Ising network of seven spins with a uniform cavity mode

With Pauli matrices X, Y, Z, and no cut-off on the quanta, whose energy is the unit,
H = h + a†a + gV(a + a†), g = 0.3,
h = 0.5(X₁ + X₂ + X₃ + X₄ + X₅ + X₆ + X₇) + 0.5(Z₁Z₂ + Z₂Z₃ + Z₂Z₅ + Z₃Z₄ + Z₃Z₅ + Z₃Z₆ + Z₃Z₇),
V = Z₁ + Z₂ + Z₃ + Z₄ + Z₅ + Z₆ + Z₇.
Enclose the lowest energy E.

Bounds are rounded outwards (lower ones down, upper ones up). Gaps come from the printed numbers.

h has the lowest level −4.275. With |A|² = A†A, dropping |a + gV|² leaves h − 0.09V² ≥ −5.040, where
V² = 7 + 2(Z₁Z₂ + Z₁Z₃ + Z₁Z₄ + Z₁Z₅ + Z₁Z₆ + Z₁Z₇ + Z₂Z₃ + Z₂Z₄ + Z₂Z₅ + Z₂Z₆ + Z₂Z₇ + Z₃Z₄ + Z₃Z₅ + Z₃Z₆ + Z₃Z₇ + Z₄Z₅ + Z₄Z₆ + Z₄Z₇ + Z₅Z₆ + Z₅Z₇ + Z₆Z₇).
The bound ignores the commutators
C = [h, V] = −i(Y₁ + Y₂ + Y₃ + Y₄ + Y₅ + Y₆ + Y₇),
D = [V, C] = −2(X₁ + X₂ + X₃ + X₄ + X₅ + X₆ + X₇),
C†C = 7 + 2(Y₁Y₂ + Y₁Y₃ + Y₁Y₄ + Y₁Y₅ + Y₁Y₆ + Y₁Y₇ + Y₂Y₃ + Y₂Y₄ + Y₂Y₅ + Y₂Y₆ + Y₂Y₇ + Y₃Y₄ + Y₃Y₅ + Y₃Y₆ + Y₃Y₇ + Y₄Y₅ + Y₄Y₆ + Y₄Y₇ + Y₅Y₆ + Y₅Y₇ + Y₆Y₇).

Eigenstates have ⟨[H, Va]⟩ = ⟨(C − V)a − gV²⟩ = 0. Adding cg times this and its adjoint turns the square into |a + g(1 − c)V − gcC|², and leaves h − g²[(1 + c²)V² − c(1 − c)D + c²C†C]. Its lowest level, a lower bound on E for any c, is at least −5.004 at c = 0.05, −4.982 at 0.1, −4.974 at 0.15, −4.981 at 0.2 and −5.002 at 0.25 (near the best of eleven values tried, 40 ms in all). For c = 0.15 the operator is
h − 0.092025V² + 0.011475D − 0.002025C†C = −0.65835 + 0.47705(X₁ + X₂ + X₃ + X₄ + X₅ + X₆ + X₇) − 0.00405(Y₁Y₂ + Y₁Y₃ + Y₁Y₄ + Y₁Y₅ + Y₁Y₆ + Y₁Y₇ + Y₂Y₃ + Y₂Y₄ + Y₂Y₅ + Y₂Y₆ + Y₂Y₇ + Y₃Y₄ + Y₃Y₅ + Y₃Y₆ + Y₃Y₇ + Y₄Y₅ + Y₄Y₆ + Y₄Y₇ + Y₅Y₆ + Y₅Y₇ + Y₆Y₇) + 0.31595(Z₁Z₂ + Z₂Z₃ + Z₂Z₅ + Z₃Z₄ + Z₃Z₅ + Z₃Z₆ + Z₃Z₇) − 0.18405(Z₁Z₃ + Z₁Z₄ + Z₁Z₅ + Z₁Z₆ + Z₁Z₇ + Z₂Z₄ + Z₂Z₆ + Z₂Z₇ + Z₄Z₅ + Z₄Z₆ + Z₄Z₇ + Z₅Z₆ + Z₅Z₇ + Z₆Z₇).

The adiabatic bound works with the coordinate q = (a + a†)/2 instead. The zero-point energy of an oscillator of frequency κ gives a†a ≥ (1 − κ²)q² − (1 − κ)/2, and what is left can be minimized at each q. The lowest level of h + 0.6qV is concave in q, so it lies above its chords, and its slope is at most 4.2 in size. At q = 0, ±0.4, …, ±2.8 it is at least −4.275, −4.666, −5.355, −6.207, −7.181, −8.239, −9.354, −10.51. With κ = 0.2 the worst piece is −3.651 − 2.13q + 0.96q² − 0.4, at q ≈ 1.109, so E ≥ −5.233. A finer and wider grid gives −5.225 at κ = 0.2, and a coherent state at q = 1.1 gives E ≤ −4.770.

Ritz gives −4.557 with 1 quantum, −4.705 with 2, −4.831 with 4 and −4.86249 with 8. From below, E ≥ x if every 128×128 pivot Fₙ = h + n − x − (n + 1)g²VFₙ₊₁⁻¹V is positive, where a completed square shows Fₙ ≥ n/2 for large n. With that and Ritz at 28 quanta, E is in [−4.8627621, −4.8627620] (0.4 s). Relative to the shift from h's level (≈ 0.588) the gaps are 30% (square), 19% (commutator) and 62% (adiabatic).

uncertified means | h | V² | D | C†C
lowest level at c = 0 | −3.84 | 13.32 | 9.46 | 6.34
at c = 0.15 | −3.77 | 14.10 | 9.00 | 6.39
Ritz state, with ⟨a†a⟩ ≈ 1.1 | −3.63 | 14.46 | 8.16 | 8.18

As g varies, with the lower bounds on the left:
g | square | commutator (c) | adiabatic (κ) | E | coherent state
0.075 | −4.306 | −4.300 (0.2) | −4.337 (0.9) | [−4.293, −4.292] | −4.274
0.15 | −4.408 | −4.382 (0.2) | −4.495 (0.7) | [−4.355, −4.354] | −4.275
0.225 | −4.617 | −4.564 (0.2) | −4.751 (0.4) | [−4.499, −4.498] | −4.381
0.3 | −5.040 | −4.974 (0.15) | −5.225 (0.2) | [−4.863, −4.862] | −4.770
0.45 | −7.479 | −7.443 (0.05) | −7.688 (0.05) | [−7.300, −7.299] | −7.194
0.6 | −14.422 | −14.414 (0.02) | −14.866 (0) | [−14.372, −14.371] | −14.358